The spin of three strongly repelling electrons on an eight-dot piece of the triangular lattice

The dots, with one orbital each, lie on a triangular grid:

   1   2
 3   4   5   6
   7       8

The 12 nearest-neighbour bonds are 1–2, 3–4–5–6, 1–3, 1–4, 2–4, 2–5, 3–7, 4–7, 5–8 and 6–8. The Hamiltonian is H = −Σ tᵢⱼhᵢⱼ + U Σ nᵢ↑nᵢ↓, where hᵢⱼ = Σσ (c†ᵢσ cⱼσ + h.c.) hops along a bond. The hopping tᵢⱼ is −0.5 on 5–6 and 5–8, and −1 on the other bonds.

This finite Hubbard model holds three electrons, and E(S) is its lowest energy with total spin S. Which spin does the ground state have at large U, and from which U on can that be proved?

Each U that suffices for the proof is rounded up, as are bounds marked ≤, and any U up to which a trial state wins is rounded down. Ratios and percentages come from the printed numbers.

The one-electron levels are −1.83991, −1.53010, −1.06196, −1, 0, 0.75616, 1.43172 and 3.24410. The fully polarized state fills the lowest three, for an energy of −4.4320 at any U. Let T be the hopping, P project on states with no doubly occupied dot, and Q = 1 − P. At U = ∞ only PTP is left.

S | multiplets in P | in Q | lowest of T | lowest of PTP
1/2 | 112 | 56 | −5.2099 | −4.3445
3/2 | 56 | 0 | −4.4320 | −4.4320

The quartet wins at U = ∞, and since that state feels no repulsion, its energy E* ≈ −4.4320 is an upper bound at every U. For another spin, let γ be the height of PTP above E*, and κ the depth of T below E*, so that Q(H − E*)Q ≥ U − κ. With B = QTP, the Schur complement shows that this spin lies above E* once U > κ + ‖B(PTP − E*)⁻¹B†‖, and more crudely once U > κ + ‖B‖²/γ. For S = 1/2 the crude value is about 0.7779 + 14.91/0.0875. Keeping all of QHQ gives the exact U at which the spin passes E*. Each value is rounded up and verified (0.02 s in all), and covers every larger U.

S | κ | γ | ‖B‖² | U that suffices: crude | with the resolvent | with all of QHQ
1/2 | 0.7779 | 0.0875 | 14.91 | 172 | 11.2 | 7.53

So the ground state is a quartet for every U ≥ 7.53. The crude test asks for 23 times that, and the resolvent for 1.49 times. Trial states show where full polarization fails. Moving the top electron to the lowest orbital with its spin reversed gains 0.7780, and costs U times the double occupancy Σ⟨nᵢ↑⟩⟨nᵢ↓⟩ = 0.341×0.296 + 0.322×0.089 + 0.324×0.071 + 0.630×0.191 + 0.213×0.195 + 2×0.007×0.006 + 0.157×0.146 ≈ 0.337. A Gutzwiller factor g on the doubly occupied amplitudes trades one for the other.

g | ⟨T⟩ − E* ≤ | double occupancy ≤ | beats E* for U <
1 | −0.7779 | 0.33722 | 2.30
0.7 | −0.6593 | 0.19956 | 3.30
0.5 | −0.4128 | 0.11285 | 3.65
0.3 | −0.0067 | 0.04379 | 0.15
0.2 | 0.2545 | 0.01995 | never

The best state with one reversed spin beats E* up to U = 7.52. The threshold for full polarization therefore lies between 7.52 and 7.53. The table's best Gutzwiller state gets to 48% of the latter. Uncertified values of E(S) − E*, for the spins that depend on U, are:

U | S = 1/2
0.5 | −0.627
1 | −0.506
2 | −0.333
5 | −0.087
10 | 0.048
20 | 0.084

Other electron numbers N < 8 go the same way. Near ties at U = ∞ are left undecided.

N | E* | other S | κ | γ | ‖B‖² | U with the resolvent | with all of QHQ
2 | −3.3700 (S = 1) | 0 | 0.3098 | 0.1852 | 13.97 | 7.75 | 4.07
4 | −5.4320 (S = 2) | 0 | 1.3080 | 0.2460 | 19.48 | 11.1 | 6.86
4 | the same | 1 | 0.8399 | 0.0565 | 15.35 | 11.2 | 7.44
5 | −5.4320 (S = 5/2) | 1/2 | 2.3700 | 0.1114 | 20.18 | 37.1 | 32.8
5 | the same | 3/2 | 1.8399 | 0.0480 | 15.33 | 65.2 | 61.4
6 | −4.6758 (S = 3) | 0 | 4.1881 | 0.1893 | 23.63 | 33.9 | 28.3
6 | the same | 1 | 4.1262 | 0.0592 | 20.52 | 51.3 | 45.6
6 | the same | 2 | 2.5961 | 0.0311 | 15.31 | 51.6 | 47.5
7 | −3.244 (S = 3/2, 5/2 or 7/2, within 0.01) | – | – | – | – | – | –